A sum of squares for two coupled anharmonic coordinates

(a) A particle in two dimensions has H = −∇² + V with V = y⁴ + xy²/4 + x²/2 + y²/4 (ħ²/2m = 1). E₀ is its lowest energy. Enclose E₀ between a sum of squares and a Gaussian.
(b) As in (a), with V = y⁴ + xy²/2 + x²/2 + y²/4.
(c) As in (a), with V = y⁴ + xy² + x²/2 + y²/4.

Bounds are rounded outwards (lower ones down, upper ones up). Gaps and percentages come from the rounded numbers as printed.

(a) For any real vector field W, H = ΣAᵢ†Aᵢ + U with Aᵢ = ∂ᵢ + Wᵢ and U = V + div W − |W|². So E₀ ≥ min U.

W = (2x/3, 2y/3) has div W = 4/3 and |W|² = 4x²/9 + 4y²/9, so
  U = y⁴ + xy²/4 + x²/18 − 7y²/36 + 4/3
    = (y² + x/8 − 7/72)² + (23/576)(x + 7/23)² + 4919/3726
and E₀ ≥ 4919/3726 > 1.320.

W = (2x/3, y) has div W = 5/3 and |W|² = 4x²/9 + y², so
  U = y⁴ + xy²/4 + x²/18 − 3y²/4 + 5/3
    = (y² + x/8 − 3/8)² + (23/576)(x + 27/23)² + 203/138
and E₀ ≥ 203/138 > 1.471.

W = (11x/16 + 3/32, 9y/8) has div W = 29/16 and |W|² = 121x²/256 + 81y²/64 + 33x/256 + 9/1024, so
  U = y⁴ + xy²/4 + 7x²/256 − 65y²/64 − 33x/256 + 1847/1024
    = (y² + x/8 − 65/128)² + (3/256)(x − 1/12)² + 75977/49152
and E₀ ≥ 75977/49152 > 1.545.

Upper bound. Let ψ² be Gaussian with variances (α, β) and mean (x₀, 0), so that its kinetic energy is 1/(4α) + 1/(4β). Here ⟨V⟩ = 3β² + x₀β/4 + x₀²/2 + α/2 + β/4. With α = 2/3, β = 1/3 and x₀ = 0, E₀ ≤ (3/8 + 3/4) + (1/3 + 1/3 + 1/12) = 15/8 = 1.875.

So 1.545 ≤ E₀ ≤ 1.875, a gap of 18% of the zero-point energy. Numerically (uncertified) E₀ ≈ 1.8510. On the same scale the lower bounds 1.320, 1.471 and 1.545 miss it by 29%, 21% and 17%, and the upper by 1.3%.

(b) W = (5x/8, 5y/8) has div W = 5/4 and |W|² = 25x²/64 + 25y²/64, so
  U = y⁴ + xy²/2 + 7x²/64 − 9y²/64 + 5/4
    = (y² + x/4 − 9/128)² + (3/64)(x + 3/8)² + 20291/16384
and E₀ ≥ 20291/16384 > 1.238.

W = (x/2, y) has div W = 3/2 and |W|² = x²/4 + y², so
  U = y⁴ + xy²/2 + x²/4 − 3y²/4 + 3/2
    = (y² + x/4 − 3/8)² + (3/16)(x + 1/2)² + 21/16
and E₀ ≥ 21/16 > 1.312.

W = (13x/20 + 7/40, 11y/10) has div W = 7/4 and |W|² = 169x²/400 + 121y²/100 + 91x/400 + 49/1600, so
  U = y⁴ + xy²/2 + 31x²/400 − 24y²/25 − 91x/400 + 2751/1600
    = (y² + x/4 − 1/2)² + (3/200)(x + 3/4)² + y²/25 + 187/128
and E₀ ≥ 187/128 > 1.460.

W = (y²/3 + 2x/3, y) has div W = 5/3 and |W|² = y⁴/9 + 4xy²/9 + 4x²/9 + y², so
  U = 8y⁴/9 + xy²/18 + x²/18 − 3y²/4 + 5/3
    = (8/9)(y² + x/32 − 27/64)² + (7/128)(x + 3/14)² + 253/168
and E₀ ≥ 253/168 > 1.505.

Upper bound. Here ⟨V⟩ = 3β² + x₀β/2 + x₀²/2 + α/2 + β/4. With α = 2/3, β = 1/3 and x₀ = −1/6, E₀ ≤ (3/8 + 3/4) + (1/3 − 1/36 + 25/72 + 1/12) = 67/36 < 1.862.

So 1.505 ≤ E₀ ≤ 1.862, a gap of 19% of the zero-point energy. Numerically (uncertified) E₀ ≈ 1.8360. On the same scale the lower bounds 1.238, 1.312, 1.460 and 1.505 miss it by 33%, 29%, 20% and 18%, and the upper by 1.4%.

(c) W = (x/2, y/2) has div W = 1 and |W|² = x²/4 + y²/4, so
  U = y⁴ + xy² + x²/4 + 1
    = (y² + x/2)² + 1
and E₀ ≥ 1.

W = (x/2 + 3/8, y) has div W = 3/2 and |W|² = x²/4 + y² + 3x/8 + 9/64, so
  U = y⁴ + xy² + x²/4 − 3y²/4 − 3x/8 + 87/64
    = (y² + x/2 − 3/8)² + 39/32
and E₀ ≥ 39/32 > 1.21.

W = (7y²/10 + 7x/10 + 1/100, 9y/10) has div W = 8/5 and |W|² = 49y⁴/100 + 49xy²/50 + 49x²/100 + 103y²/125 + 7x/500 + 1/10000, so
  U = 51y⁴/100 + xy²/50 + x²/100 − 287y²/500 − 7x/500 + 15999/10000
    = (51/100)(y² + x/51 − 287/510)² + (1/102)(x − 7/50)² + 7191/5000
and E₀ ≥ 7191/5000 > 1.43.

Upper bound. Here ⟨V⟩ = 3β² + x₀β + x₀²/2 + α/2 + β/4. With α = 2/3, β = 1/3 and x₀ = −1/3, E₀ ≤ (3/8 + 3/4) + (1/3 − 1/9 + 7/18 + 1/12) = 131/72 < 1.82.

So 1.43 ≤ E₀ ≤ 1.82, a gap of 22% of the zero-point energy. Numerically (uncertified) E₀ ≈ 1.769. On the same scale the lower bounds 1.00, 1.21 and 1.43 miss it by 43%, 32% and 19%, and the upper by 2.9%.